Ground-state bootstrap of coupled anharmonic modes

On the whole of ℝ², with ħ = 1, H = ½(p_x² + p_y²) + V and
  V = 0.5x⁴ + 2y² + y⁴ + 0.25x²y + 0.5x²y².
Bound the ground energy E₀ on both sides.

Bounds, including derived ones, are rounded outwards (lower ones down, upper ones up). Widths and growth factors come from the printed numbers, and keep two significant digits.

The ground state is invariant under x → −x. The partial derivatives of V are
  V_x = 2x³ + xy² + 0.5xy
  V_y = x²y + 4y³ + 0.25x² + 4y
Stationarity, ⟨[H, O]⟩ = 0, gives
  O = xp_x: ⟨p_x²⟩ = 2⟨x⁴⟩ + ⟨x²y²⟩ + 0.5⟨x²y⟩
  O = yp_y: ⟨p_y²⟩ = ⟨x²y²⟩ + 4⟨y⁴⟩ + 0.25⟨x²y⟩ + 4⟨y²⟩
  O = p_y: ⟨x²y⟩ + 4⟨y³⟩ + 0.25⟨x²⟩ + 4⟨y⟩ = 0
So E₀ = ⟨ε⟩, with ε = 1.5x⁴ + 1.5x²y² + 3y⁴ + 0.625x²y + 4y².

Every state has ⟨O†O⟩ ≥ 0, and the ground state also has ⟨O†[H, O]⟩ ≥ 0, as O cannot lower its energy. For O = ∂_x + W, with a polynomial W, these are ⟨P⟩ ≥ 0 and ⟨N⟩ ≥ 0, where
  P = xV_x + W² − W_x, N = ½V_xx − 2WV_x + 0.5|∇W|², and likewise in the other variables.

From below:
  O = ∂_x + 1.1x: P₁ = 2x⁴ + x²y² + 0.5x²y + 1.21x² − 1.1
  O = ∂_y + 2.3y + 0.1x²: P₂ = 0.01x⁴ + x²y² + 4y⁴ + 0.71x²y + 9.29y² − 2.3
  ε − 0.5P₁ − 0.5P₂ = 0.495x⁴ + 0.5x²y² + y⁴ + 0.02x²y − 0.605x² − 0.645y² + 1.7
This equals 1.47 + vᵀGv, where the positive pivots of G's Gaussian elimination show that it is a sum of squares:
  v = (y², x², y, 1), G = [1, 0.25, 0, −0.33; 0.25, 0.495, 0.01, −0.3025; 0, 0.01, 0.015, 0; −0.33, −0.3025, 0, 0.23], pivots ≈ 1.0, 0.43, 0.015, 0.0074
Hence E₀ ≥ 1.47.

From above:
  O = ∂_x + 2.1x: N₃ = −8.4x⁴ − 4.2x²y² − 2.1x²y + 3x² + 0.5y² + 0.25y + 2.205
  O = ∂_y + 2.8y: N₄ = −5.6x²y² − 22.4y⁴ − 1.4x²y + 0.5x² − 16.4y² + 5.92
  −ε − 0.24N₃ − 0.19N₄ − 0.01V_y = 0.516x⁴ + 0.572x²y² + 1.256y⁴ + 0.135x²y − 0.04y³ − 0.8175x² − 1.004y² − 0.1y − 1.654
This equals −2.08 + vᵀGv:
  v = (y², x², y, 1), G = [1.256, 0.286, −0.02, −0.52; 0.286, 0.516, 0.0675, −0.40875; −0.02, 0.0675, 0.036, −0.05; −0.52, −0.40875, −0.05, 0.426], pivots ≈ 1.3, 0.45, 0.024, 0.018
Hence E₀ ≤ 2.08.

Give weight 1 to x and y and weight 2 to each momentum. Both conditions, for all O up to a total weight, and stationarity, for products of two such O, form a semidefinite program in the moments. Its least and greatest ⟨H⟩ bound E₀, and its duals are checked exactly. The width between the bounds is relative to the zero-point energy, E₀ − min V ≈ 1.71.

constraints | free moments | lower | upper | width | seconds
⟨V⟩ with position moments only | 8 | −0.0001 | none | — | 0.02
weight 2, without ⟨O†[H, O]⟩ ≥ 0 | 7 | 1.48 | none | — | 0.03
weight 2 (8 operators) | 10 | 1.48 | 2.05 | 0.33 | 0.03
weight 3 (16 operators) | 20 | 1.7042 | 1.727 | 0.013 | 0.06
weight 4 (30 operators) | 30 | 1.7058074 | 1.70610 | 1.7×10⁻⁴ | 0.2
weight 5 (50 operators) | 48 | 1.70581436 | 1.70581470 | 2.0×10⁻⁷ | 0.6

Trial states give E₀ ≤ 1.70660 (Hartree product) and E₀ ≤ 1.70581438 (44 oscillator states a variable). The bootstrap's upper bound passes the first at weight 4.

With constraints left out at weight 4, each bound's distance from the opposite end of the best interval, [1.70581436, 1.70581438], grows by the factor in brackets:

restriction | lower | upper
momenta appear in no product | 1.7011 (×680) | 2.04 (×1200)
no product of two momenta | 1.705756 (×8.4) | 1.70610 (×1.0)
no O above weight 2 mixes variables | 1.7046 (×170) | 1.7096 (×13)
⟨O†O⟩ only to weight 3 | 1.7043 (×220) | 1.7114 (×20)
no O of weight 4 acts on x | 1.7044 (×200) | 1.723 (×60)

The same constraints bound other means. The further columns are uncertified.

mean of | certified at weight 4 | a loose optimum at weight 2, without ⟨O†[H, O]⟩ ≥ 0 | Hartree product state
y | [−0.01293, −0.01288] | −0.017 | −0.013
x² | [0.34933, 0.35014] | 0.4676 | 0.35
y² | [0.19546, 0.19552] | 0.22 | 0.20
x²y² | [0.06679, 0.06701] | 0.10 | 0.068
x⁴ | [0.33297, 0.33326] | 0.2186 | 0.33
p_x² | [0.72910, 0.72950] | 0.53 | 0.73

The loose optimum has ⟨x⁴⟩/⟨x²⟩² = 1.00, as if |x| took a single value, while the true ratio is in [2.715, 2.731]. The covariance of x² and y² is in [−0.00167, −0.00127], so they are anticorrelated. O = x − 0.02xy − 0.07x³ − 0.02xy² has zero mean, ⟨O[H, O]⟩ ≤ 0.4308 and ⟨O²⟩ ≥ 0.3028, so E₁ − E₀ ≤ 1.423 (diagonalization gives 1.418).